Bounding an observable with 2-RDM conditions: 8 electrons in 7 orbitals of triazene with its N3–H6 bond stretched to 2.00 Å

Triazene (H₃N₃, SMILES NN=N, with its heavy atoms numbered from the left), with its N3–H6 bond stretched from 1.04 to 2.00 Å. Bond lengths in Å: N2–N3 1.22. We keep 8 electrons in 7 localized RHF/cc-pVDZ orbitals, and freeze the other 16. Filled in the mean field: 1 = σ(N2–N3), 2 = sp(N3), 3 = π(N2–N3), 4 = σ(N3–H6). Empty: 5 = σ*(N3–H6), 6 = π*(N2–N3), 7 = σ*(N2–N3).

H = Σ h_pq E_pq + ½ Σ (pq|rs)(E_pq E_rs − δ_qr E_ps), where E_pq = a_p†a_q + b_p†b_q, and a and b annihilate up and down electrons. Our bounds are for this finite model, defined by these rounded integrals, with h_pq = h_qp, (pq|rs) = (qp|rs) = (rs|pq) and all others zero. Repulsion integrals under 15 were replaced by their mean field. All energies are in millihartree.
h11 = −5017, h22 = −4232, h33 = −3899, h44 = −2964, h55 = −3292, h66 = −3360, h77 = −3491, h12 = −190, h14 = −16, h15 = 15, h17 = 385, h24 = −108, h25 = −61, h27 = 103, h36 = 422, h45 = −885, h47 = 53, h57 = −28
(11|11) = 901, (11|22) = 500, (11|33) = 621, (11|44) = 363, (11|55) = 465, (11|66) = 583, (11|77) = 791, (22|22) = 781, (22|33) = 501, (22|44) = 398, (22|55) = 505, (22|66) = 468, (22|77) = 541, (33|33) = 554, (33|44) = 333, (33|55) = 417, (33|66) = 532, (33|77) = 595, (44|44) = 444, (44|55) = 446, (44|66) = 313, (44|77) = 360, (55|55) = 507, (55|66) = 396, (55|77) = 472, (66|66) = 554, (66|77) = 585, (77|77) = 764
(13|13) = 74, (14|14) = 17, (15|15) = 21, (16|16) = 25, (17|17) = 182, (23|23) = 51, (24|24) = 37, (25|25) = 65, (26|26) = 53, (27|27) = 43, (36|36) = 161, (37|37) = 34, (45|45) = 164, (57|57) = 29, (67|67) = 40
(11|15) = −15, (11|27) = −69, (11|45) = 160, (11|47) = −26, (22|17) = −121, (22|27) = 57, (22|36) = −163, (22|45) = 182, (22|57) = 43, (33|17) = −15, (33|27) = −34, (33|36) = −18, (33|45) = 133, (33|57) = 16, (44|17) = −56, (44|24) = 26, (44|25) = 30, (44|36) = −64, (55|17) = −77, (55|24) = 15, (55|25) = 20, (55|36) = −80, (55|45) = 57, (66|17) = 25, (66|27) = −31, (66|36) = 30, (66|45) = 120, (66|47) = −15, (77|27) = −46, (77|45) = 162, (77|47) = −20, (77|57) = 19
(12|17) = −28, (12|36) = −22, (13|23) = 27, (13|26) = −32, (13|67) = 49, (14|15) = 17, (14|25) = 18, (14|57) = −18, (15|24) = 16, (15|25) = 21, (15|57) = −19, (16|23) = −15, (16|37) = 28, (17|27) = −21, (17|36) = 131, (17|45) = −50, (23|26) = −51, (23|37) = −18, (24|25) = 48, (25|27) = 17, (25|57) = −19, (26|67) = −20, (27|36) = −25, (36|45) = −47, (45|57) = 15, (47|57) = 16

We want two-sided bounds on A = E72, the one-electron density matrix element between sp(N3) and σ*(N2–N3), in the lowest singlet. Which conditions matter for it? The variational 2-RDM (two-electron reduced density matrix) lower bound, or bootstrap, is a semidefinite program. Its unknowns are the one- and two-body moments (expectation values), and it minimizes ⟨H⟩ under conditions that the true state meets. The moments that it finds, the minimizer, need not be those of any state. They can be taken real, and averaged over spin rotations and the changes of orbitals' signs that leave H unchanged. We start with the sum rules ⟨N⟩ = 8, ⟨E_pq N⟩ = 8⟨E_pq⟩ and ⟨S²⟩ = 0, and with ⟨O†O⟩ ≥ 0 for every O that removes two electrons (the P condition), adds two (Q) or moves one (G). To bound A, we minimize ⟨A⟩ or ⟨−A⟩ instead, with the ceiling ⟨H⟩ ≤ −19161.50, which is just above the energy of multireference CISD (up to two electrons moved from 2222000, 2220200 or 2202020). We build several such CI states with the help of the exact eigenvector, and pick one with a small error. At each step we try further conditions, going on to larger ones, up to a limit, if none gains much. We shortlist them by their results, and from that list keep the cheapest that narrows the range at least nine tenths as much as the best. Tables also give the gain in the energy bound.

For orbital 1, say, α1 = a1†a1, β1 = b1†b1, α1′ = 1 − α1, n1 = E11, m1 = 2 − n1, S1 is its spin, and s1 and d1 project on single and double occupation. A configuration lists the number of electrons in each orbital. We compare with a trial state, here the lowest singlet eigenvector, at −19162.346. Its main configurations, with their weights rounded down, are 2222000 86.8%, 2220200 7.6%, 2202020 2.3%, 1212011 0.77%, 2121200 0.31%, 0222002 0.27%. Numbers are computed in floating point unless they are called proved. Proved bounds are rounded outwards. Unproved energies and gains can be off by 1 in their last digit, as we round them so that they add up. Working uses the printed numbers, an expectation value given without working uses the unrounded moments, and a 0 may be a small number rounded.

The trial state has ⟨A⟩ = −0.0094. Adding λA to H, made Hermitian, would change its energy by λ⟨A⟩ − ½χλ² to second order, with χ = 0.894 per hartree. So actual states with a small extra energy g can shift ⟨A⟩ by about √(2χg). P, Q and G bound the energy by −19171.304, which is g = 9.804 below the ceiling, and that suggests a range of ±0.1324. Diagonalizing H + λA for all λ shows that actual singlet states within that g shift it by −0.1312 and +0.1329 at most.

Step 1. The range is −0.1422 to 0.1222, a width of 0.2644. We always look at the end that is further from the trial state's value. Here that is the lower end, the minimizer of ⟨A⟩. We show a few of the moments, rounded, in units of 10⁻⁴. We mostly pick ones that differ a lot from the trial state's, or that A or a test below depends on.
moment | meaning | trial state | minimizer
m2 | holes in sp(N3) | 127 | 352
m1m4 | holes in σ(N2–N3) times holes in σ(N3–H6) | 40 | 234
m4n6 | holes in σ(N3–H6) times electrons in π*(N2–N3) | 156 | 467
n5n6 | electrons in σ*(N3–H6) times electrons in π*(N2–N3) | 161 | 639
S2·S7 | spin correlation of sp(N3) and σ*(N2–N3) | −8 | −90
E72 | an electron from sp(N3) to σ*(N2–N3) | −94 | −1422
E71² | a pair from σ(N2–N3) to σ*(N2–N3) | −1128 | −1306
Against the trial state, the minimizer changes the terms of H that move no electrons by +26.56. Among the others, it saves most on moving a pair from σ(N2–N3) to σ*(N2–N3) (−3.24), then two electrons from σ(N2–N3) and π(N2–N3) to π*(N2–N3) and σ*(N2–N3) (−3.15), then two electrons from π(N2–N3) and σ(N3–H6) to σ*(N3–H6) and π*(N2–N3) (−2.81).
With K = n5 + n6 + n7 electrons excited, ⟨K(K − 1)⟩/⟨K⟩ would be 1 for double excitations alone. It is 1.13 in the trial state and 1.54 in the minimizer, whose excitations come in larger bunches.

In the first two steps we search separately for broken equations ⟨[H, E_pq]⟩ = 0, and may reserve a numbered test for one of them, even if other kinds of test promise more. To find the other numbered tests, we scan thousands of simple inequalities at the minimizer, and pick a few that it breaks, favouring short ones with a large estimated gain.

(1) An eigenstate's energy doesn't change to first order when sp(N3) is rotated into σ*(N2–N3), so ⟨[H, E72]⟩ = 0. We write out the commutator's largest terms, with the moments as plain numbers, and add the others last.
⟨[H, E72]⟩ = ⟨1153 E72 + 163 E72E63 − 103 E72² + 81 E52 + 22 E71E63 + 50 m3 + 28 E71² + …⟩ = 1153(−0.1422) + 163(0.088) − 103(−0.0643) + 81(0.0485) + 22(−0.1779) + 50(0.0745) + 28(−0.1306) + (−2.98) ≈ −145.89, which is impossible.

Erdahl's T2 condition is ⟨O†O + OO†⟩ ≥ 0 for any sum O of products of a creator followed by two annihilators. The three-body terms cancel. T2′ extends T2 by letting each of its two squares add its own single annihilators, on any of the same orbitals, to O.
(2) This tests the amplitude for moving an electron from σ(N3–H6) to σ*(N2–N3) with the T2′ operators u = a4†a1a7 and v = β3′a1, writing (u,v) for ⟨u†v + vu†⟩.
(u,u) = ⟨α1α4′α7 + α1′α4α7′⟩ = ⟨α1′ − α1′α4′ − α1′α7 + α4′α7⟩ = 104 − 61 − 99 + 32 = −24, which is already impossible
(v,v) = ⟨α1β3′ + α1′β3′⟩ = ⟨β3′⟩ = 373
(u,v) = ⟨−a7†a4β3′⟩ = −54
For O = 7u + v, (O,O) = 49(−24) + 373 + 14(−54) = −1559, which is impossible. The trial state gives 879.

(3) X = α3′ + α4′ − α6 takes integer values, so X(X − 1) ≥ 0.
⟨½X(X − 1)⟩ = ⟨α6 + α3′α4′ − α3′α6 − α4′α6⟩ = 405 + 48 − 364 − 122 = −33, which is impossible. The trial state gives 20.4.

T1 is like T2, but for products of three annihilators. Braces limit O to some orbitals. Doublet or quartet limits O to that spin. We can ask that a few orbitals have a positive reduced density matrix, with only the electron numbers and spins that the other orbitals can complete. Its higher moments are new unknowns, shared with any other condition on those orbitals. A triangle inequality says that the probabilities of an occupation pattern on three spin orbitals and of its opposite have a nonnegative sum. The Brillouin conditions are ⟨[H, E_pq]⟩ = 0, which holds in any eigenstate.
A condition's cost is its number of Lagrange multipliers: one for an equation or inequality, and r(r + 1)/2 for each spin block with r rows, which makes 3724 for P, Q and G.
To search for good orbitals for a type of condition, we estimate the gains of many choices for the end that we look at, solve with up to three of the most promising, and list the best for that end. Other candidates may just take the orbitals of a numbered test. In all we solve with 17 conditions, and list 10. From a long list like this one we also drop some at random, but never the best of all for that end.
condition | cost | energy gain | least ⟨A⟩ | greatest ⟨A⟩ | width
(1) alone | 1 | 0.000 | −0.0500 | 0.0298 | 0.0798
(3) alone | 1 | 0.083 | −0.1417 | 0.1219 | 0.2636
Brillouin conditions | 21 | 0.000 | −0.0358 | 0.0160 | 0.0518
(3) for every choice of orbitals | 35 | 0.160 | −0.1417 | 0.1210 | 0.2627
T2′ on {1,6} | 81 | 0.010 | −0.1422 | 0.1221 | 0.2643
quartet T2 on {1,2,6,7} | 300 | 0.779 | −0.1375 | 0.1163 | 0.2538
T2 on {3,5,6} | 423 | 0.259 | −0.1406 | 0.1207 | 0.2613
quartet T1 | 630 | 1.063 | −0.1350 | 0.1146 | 0.2496
all triangle inequalities | 728 | 0.213 | −0.1414 | 0.1208 | 0.2622
density matrix of {1,3,4,7} | 902 | 0.872 | −0.1378 | 0.1160 | 0.2538
The Brillouin conditions close 0% of the energy gap, but 80% of the range. We keep the Brillouin conditions.

Step 2. We look at the lower end, the minimizer of ⟨A⟩.
moment | meaning | trial state | minimizer
m2n7 | holes in sp(N3) times electrons in σ*(N2–N3) | 36 | 356
n5n6 | electrons in σ*(N3–H6) times electrons in π*(N2–N3) | 161 | 810
S3·S7 | spin correlation of π(N2–N3) and σ*(N2–N3) | 23 | 58
E72 | an electron from sp(N3) to σ*(N2–N3) | −94 | −358
E71E63 | electrons from σ(N2–N3) to σ*(N2–N3) and from π(N2–N3) to π*(N2–N3) | −1696 | −1933
⟨K(K − 1)⟩/⟨K⟩ is 1.69, against 1.13 in the trial state.

(4) The spin of π(N2–N3) can couple to σ*(N2–N3) only while that holds one electron, and S3·S7 is −¾ in a singlet and ¼ in a triplet. So S3·S7 ≤ ¼ s7.
⟨¼ s7 − S3·S7⟩ = ¼(125) − 58 = −26.75, which is impossible. The trial state gives 5.9.

(5) X = α1′ + α2′ − α7 takes integer values, so X(X − 1) ≥ 0.
⟨½X(X − 1)⟩ = ⟨α7 + α1′α2′ − α1′α7 − α2′α7⟩ = 170 + 33 − 123 − 97 = −17, which is impossible. The trial state gives 10.7.

The stability condition is ⟨[O†, [H, O]]⟩ ≥ 0 for every combination O of the E_pq, which keeps N and S and so can't lower the energy.
We solve with 13 conditions, and list 7.
condition | cost | energy gain | least ⟨A⟩ | greatest ⟨A⟩ | width
(4) alone | 1 | 0.093 | −0.0353 | 0.0158 | 0.0511
(5) for every choice of orbitals | 35 | 0.161 | −0.0354 | 0.0156 | 0.0510
T2 on {3,7} | 39 | 0.000 | −0.0357 | 0.0159 | 0.0516
density matrix of {1,2,7} | 105 | 0.512 | −0.0342 | 0.0145 | 0.0487
T1 on {1,2,3,6,7} | 875 | 2.099 | −0.0319 | 0.0121 | 0.0440
stability condition | 1225 | 0.000 | −0.0358 | 0.0160 | 0.0518
quartet T2 on {1,2,4,5,7} | 1275 | 2.079 | −0.0311 | 0.0102 | 0.0413
We keep quartet T2 on {1,2,4,5,7}.

Step 3. We look at the lower end, the minimizer of ⟨A⟩.
moment | meaning | trial state | minimizer
d7 | σ*(N2–N3) doubly occupied | 42 | 90
m2 | holes in sp(N3) | 127 | 356
n5n6 | electrons in σ*(N3–H6) times electrons in π*(N2–N3) | 161 | 561
E72 | an electron from sp(N3) to σ*(N2–N3) | −94 | −311
E61E73 | electrons from σ(N2–N3) to π*(N2–N3) and from π(N2–N3) to σ*(N2–N3) | 190 | −125
⟨K(K − 1)⟩/⟨K⟩ is 1.50, against 1.13 in the trial state.

(6) W = S6·S7 − 2 S3·S7 vanishes unless σ*(N2–N3) has an unpaired electron. If only orbital 6 has one too, W ≥ −¾, and if only 3 has, W ≥ −½. If both have, W is −¼ in the quartet and ¼ ± ½√7 in the doublets. So, rounding down, W ≥ −(9/8) s7.
⟨(9/8) s7 + S6·S7 − 2 S3·S7⟩ = (9/8)(133) + (−88) − 2(54) ≈ −46, which is impossible. The trial state gives 45.

(7) The spin of σ*(N2–N3) can't pair fully with σ(N2–N3) and π*(N2–N3) at once. They have spin j ≤ 1, and its product with a spin ½ is at least −(j + 1)/2. So S7·(S1 + S6) ≥ −s7.
⟨s7 + S1·S7 + S6·S7⟩ = 133 + (−65) + (−88) = −20, which is impossible. The trial state gives 19.8.

Three sets in braces give the orbitals for each of O's three factors.
We solve with 15 conditions, and list 9.
condition | cost | energy gain | least ⟨A⟩ | greatest ⟨A⟩ | width
(6) alone | 1 | 0.090 | −0.0310 | 0.0101 | 0.0411
density matrix of {1,6,7} | 105 | 0.354 | −0.0309 | 0.0092 | 0.0401
(7) for every choice of orbitals | 105 | 0.183 | −0.0310 | 0.0101 | 0.0411
(6) for every choice of orbitals | 210 | 0.095 | −0.0310 | 0.0101 | 0.0411
T1 on {1,2,6,7} | 220 | 0.344 | −0.0301 | 0.0099 | 0.0400
quartet T2 on {3,6,7}†{1,3,6,7}{2,3,6,7} | 465 | 0.763 | −0.0298 | 0.0092 | 0.0390
stability condition | 1225 | 0.000 | −0.0311 | 0.0102 | 0.0413
density matrices of {1,2,3,6} and {1,2,6,7} | 1804 | 2.130 | −0.0259 | 0.0073 | 0.0332
T2 on {1,2,5,7}†{2,3,6}{3,6,7} | 1896 | 0.945 | −0.0293 | 0.0091 | 0.0384
We keep the density matrices of {1,2,3,6} and {1,2,6,7}.

Step 4. We look at the upper end, the minimizer of ⟨−A⟩.
moment | meaning | trial state | minimizer
m3 | holes in π(N2–N3) | 674 | 799
n6 | electrons in π*(N2–N3) | 701 | 847
E72 | an electron from sp(N3) to σ*(N2–N3) | −94 | 73
E63² | a pair from π(N2–N3) to π*(N2–N3) | −3191 | −3401
E53E64 | electrons from π(N2–N3) to σ*(N3–H6) and from σ(N3–H6) to π*(N2–N3) | −406 | −929

We solve with 14 conditions, and list 9.
condition | cost | energy gain | least ⟨A⟩ | greatest ⟨A⟩ | width
density matrices of {1,3,7}, {3,4,7}, {3,5,7} and {3,6,7} | 420 | 0.172 | −0.0258 | 0.0067 | 0.0325
density matrix of {1,3,6,7} | 902 | 0.934 | −0.0244 | 0.0056 | 0.0300
stability condition | 1225 | 0.000 | −0.0259 | 0.0073 | 0.0332
T2 on {1,3,6,7} | 2380 | 0.244 | −0.0257 | 0.0067 | 0.0324
quartet T2 on {1,3,4,5,7}†{1,4,5,6,7}{3,4,5,6,7} | 2850 | 0.531 | −0.0254 | 0.0062 | 0.0316
quartet T2 on {1,2,4,5,7}†{1,3,4,5,6,7}{2,3,4,5,6,7} | 5565 | 0.978 | −0.0246 | 0.0052 | 0.0298
T2 on {1,3,5,6,7}†{3,6,7}{1,3,4,6} | 6085 | 0.475 | −0.0255 | 0.0062 | 0.0317
all of T1 | 6958 | 1.755 | −0.0225 | 0.0033 | 0.0258
T2′ on {1,2,3,5,6,7}†{1,5,7}{1,2,4,5,6,7} | 18204 | 1.476 | −0.0238 | 0.0040 | 0.0278
We keep all of T1.

In one more step we solve with 14 conditions, but the one that we would keep narrows the range by only 5%. We stop without it.

For comparison, we add whole conditions to P, Q and G in place of ours.
condition | cost | energy gap | width | width with the Brillouin conditions too
all of T1 | 6958 | 3.773 | 0.1816 | 0.0294
all of T2′ | 74781 | 0.370 | 0.0932 | 0.0129

For the conditions that we kept, the Lagrange multipliers write A and −A as constants plus terms with nonnegative expectation values (sum-of-squares certificates, too long to print). Rounding them and the trial state, checking in exact arithmetic and rounding the result outwards proves −0.0225 ≤ ⟨A⟩ ≤ 0.0033.